Vibrational levels v = 0 to 4 of ²³Na³¹P

The ³Σ⁻ state of ²³Na³¹P, not rotating and with electron spin ignored, is modelled in cm⁻¹ on the whole line by

H = −1.546 d²/dx² + V, V = 12360y² − 200y³ + 1000y⁴ + 500y⁵ + 200y⁶, y = 1 − e⁻ˣ < 1.

Here x = 1.1(r − 2.659) for a bond length r in Å, and the reduced mass 13.196 u gives the kinetic coefficient K = 1.546. V was fitted to CCSD(T)/def2-TZVPP energies from 2.32 to 3.21 Å (rms error 0.5 cm⁻¹ about its unrounded minimum) and made to keep a single well outside that range; the rounded numbers define H.

Enclose the eigenvalues E₀ < … < E₄. Could a single Morse curve have these 5 levels? All claims are about this model, not about experiment.

Bounds, including derived ones and any figure marked "at least", are rounded outwards (lower ones down, upper ones up). Unless stated otherwise, widths and differences come from the printed numbers.

A lower bound on E₄ from a trial function needs one on E₅ first. The Morse curve M = 12500(y − 0.0005)² − 6 lies under V, since V − M ≈ 5.997 + 12.5y − 140y² − 200y³ + 1000y⁴ + 500y⁵ + 200y⁶ is never negative for y ≤ 1 (Sturm's theorem). Its levels, 277.8898(v + ½) − 1.546(v + ½)² − 6, are lower bounds by the min–max principle: E₀ ≥ 132.5, E₁ ≥ 407.3, E₂ ≥ 679.0, E₃ ≥ 947.6, E₄ ≥ 1213.1 and E₅ ≥ 1475.6.

As trial functions take φ_v = exp(−(89.22 − v)x − 89.76e⁻ˣ) L_v^(178.44 − 2v)(179.52e⁻ˣ), with L a Laguerre polynomial. They are the eigenfunctions of a Morse curve close to 12456(y − 0.000446)², and their mean energies ε and variances σ² are rational. Kato's inequalities, ε − σ²/(β − ε) ≤ E_v ≤ ε + σ²/(ε − α) for E_(v−1) ≤ α < ε < β ≤ E_(v+1), pass each level's best bound so far to its neighbour. Going down, the first step is 1216.02418 − 3.0365/(1475.6 − 1216.02418) for E₄. Going up from E₀ ≤ 137.9357, the first step is 411.61339 + 1.028/273.67769 for E₁.

v | ε | σ² | lower | upper
0 | 137.93569 | 0.6160 | 137.9334 | 137.9357
1 | 411.61339 | 1.028 | 411.6095 | 411.6172
2 | 682.51397 | 1.274 | 682.5092 | 682.5187
3 | 950.64764 | 1.704 | 950.6412 | 950.6540
4 | 1216.02418 | 3.0365 | 1216.0124 | 1216.0357

Lehmann's method uses all functions at once: if (H − λ)(H − 1475.6) is negative on a j-dimensional space, at least j levels lie between λ and 1475.6, and as at most 5 lie below that, E_(5−j) > λ. Take exp(−(85.22 + k)x − 89.76e⁻ˣ) for k = 0, …, N − 1, which span φ₀ to φ₄ at N = 5. With Ritz values from above, the widths, in parts per million of the fundamental (273.7 cm⁻¹), are as follows. The first row is the table above, and the others are taken before rounding. Only the first row's time includes optimizing the exponents.

functions | E₀ | E₁ | E₂ | E₃ | E₄ | time
one each | 8.4 | 28 | 35 | 47 | 85 | 600 ms
N = 5 | 0.030 | 0.66 | 2.6 | 8.8 | 39 | 8 ms
N = 9 | <0.001 | <0.001 | <0.001 | <0.001 | 1.9 | 10 ms
N = 13 | <0.001 | <0.001 | <0.001 | <0.001 | <0.001 | 20 ms

Combining the same 5 functions divides the width by 280 for E₀, and by 2.2 for E₄. For v = 2, ε is provably below E_v (by 0.00012), so the mean alone would have been a false upper bound. The best of these enclosures for ²³Na³¹P, rounded outwards, are:

v | E_v | E_v − 2E_(v−1) + E_(v−2)
0 | [137.93410, 137.93411] | –
1 | [411.61286, 411.61287] | –
2 | [682.51409, 682.51410] | [−2.77755, −2.77751]
3 | [950.64742, 950.64743] | [−2.76792, −2.76788]
4 | [1216.02179, 1216.02180] | [−2.75898, −2.75894]

A Morse spectrum has equal second differences, so these levels are not one. Extrapolating it from the lowest three gives 6E₂ − 8E₁ + 3E₀ for v = 4. That lies in [1215.98388, 1215.98405], and is too low by at least 0.037 cm⁻¹.

Gaps and ratios use the printed bounds unless stated. Intermediate decimals and uncertified values are each rounded from full precision.